Sn–D stretches of dimethylstannane, deuterated, with 4 quanta

In dimethylstannane (SMILES [CH3][SnH2][CH3]), take 2 Sn–D bonds that share their Sn atom (with D in place of H), namely those of the SnD₂ group, and no other motion. With Δrᵢ a bond's extension and Morse parameters a = 1.33 Å⁻¹, let xᵢ = aᵢΔrᵢ ∈ ℝ, pᵢ = −i∂/∂xᵢ and yᵢ = 1 − exp(−xᵢ). Masses, angles and B3LYP/def2-SVP force constants, rounded, give in cm⁻¹

H = 15.1(p₁² + p₂²) − 0.16p₁p₂ + 29400(y₁² + y₂²) + 40y₁y₂.

With eigenvalues E₀ ≤ E₁ ≤ … counted by multiplicity, enclose the cluster E₁₀ to E₁₄, in which the bonds share 4 quanta. All claims are about this model, not about experiment.

Bounds, including derived ones and the highest Ritz value, are rounded outwards (lower ones down, upper ones up), and the fraction paid for each cross term is rounded up. Percentages come from the printed numbers.

Uncoupled, the Morse levels are 1332.576(v + ½) − 15.1(v + ½)². In products of those states the cluster's diagonal energies are 6353.4 for |40⟩, |04⟩; 6444.0 for |31⟩, |13⟩; 6474.3 for |22⟩. Moving one quantum gives elements such as ⟨40|H|31⟩ = −5.6 and ⟨31|H|22⟩ = −6.9; for harmonic bonds 1 and 2 with a single quantum it would be −0.08·44.13 + 20/44.13 = −3.1, where 44.13 is √(29400/15.1). The eigenvalues of this block are the usual local-mode estimate, and are not bounds.

To count levels, pay for each cross term out of its two squares (2|ab| ≤ a² + b²). That leaves 0.994 of the pᵢ² terms and 0.999 of the yᵢ² terms, so H is at least a sum of Morse oscillators with levels 1327.908(v + ½) − 15.0094(v + ½)². It gives E₁₀ ≥ 6331.8, which is 21.2 too low. But it has just 15 states with at most 4 quanta, and the lowest of the others, |05⟩, proves E₁₅ ≥ 7509.6.

That is 1032 above the highest Ritz value in those 15 products, 6477.16, so Temple's inequality, with that Ritz vector's variance, gives E₁₄ ≥ 6477.03. For the other levels it would divide by spacings inside the cluster. Lehmann's method needs only the outer gap: if (H − λ)(H − 7509.6) is negative on a j-dimensional space, then E_(15−j) > λ. The table gives the distance between Lehmann's and Ritz's bounds before rounding (but with their floating-point margins), for three levels and for the widest in the cluster, which is also given relative to the cluster's spread of 124.

quanta in the basis | functions | E₀ | E₁₀ | E₁₄ | widest | widest/spread | time
≤ 4 | 15 | 2.8×10⁻⁷ | 0.062 | 0.12 | 0.12 | 0.097% | 20 ms
≤ 6 | 28 | 5.3×10⁻⁸ | 0.0060 | 0.0076 | 0.013 | 0.010% | 20 ms
≤ 8 | 45 | 6.5×10⁻⁸ | 5.0×10⁻⁵ | 4.4×10⁻⁵ | 0.00010 | 8.1×10⁻⁵% | 30 ms
≤ 10 | 66 | 8.5×10⁻⁸ | 6.5×10⁻⁷ | 3.9×10⁻⁷ | 8.5×10⁻⁷ | 6.9×10⁻⁷% | 40 ms

The best enclosures are 1325.02572 ≤ E₀ ≤ 1325.02573 and the following. The last column is the Ritz state's weight on products with all quanta in one bond, uncertified.

level | enclosure | block's eigenvalue | which is | weight
E₁₀ | [6352.99604, 6352.99606] | 6353.0232 | too high | 1.00
E₁₁ | [6353.00454, 6353.00455] | 6353.0318 | too high | 1.00
E₁₂ | [6441.29199, 6441.29200] | 6441.3215 | too high | 0.004
E₁₃ | [6444.55309, 6444.55310] | 6444.5839 | too high | 0.004
E₁₄ | [6477.10772, 6477.10773] | 6477.1374 | too high | 0.0001

The same calculation encloses the lower clusters. The lowest 2 levels of a cluster span [5.9446, 5.9447] with 1 quantum, [1.2210, 1.2211] with 2, [0.11851, 0.11853] with 3 and [0.008480, 0.008510] with 4. So for these Sn–D bonds the span provably shrinks from 1 to 4 quanta.

Gaps and ratios use the printed bounds unless stated. Intermediate decimals and uncertified values are each rounded from full precision.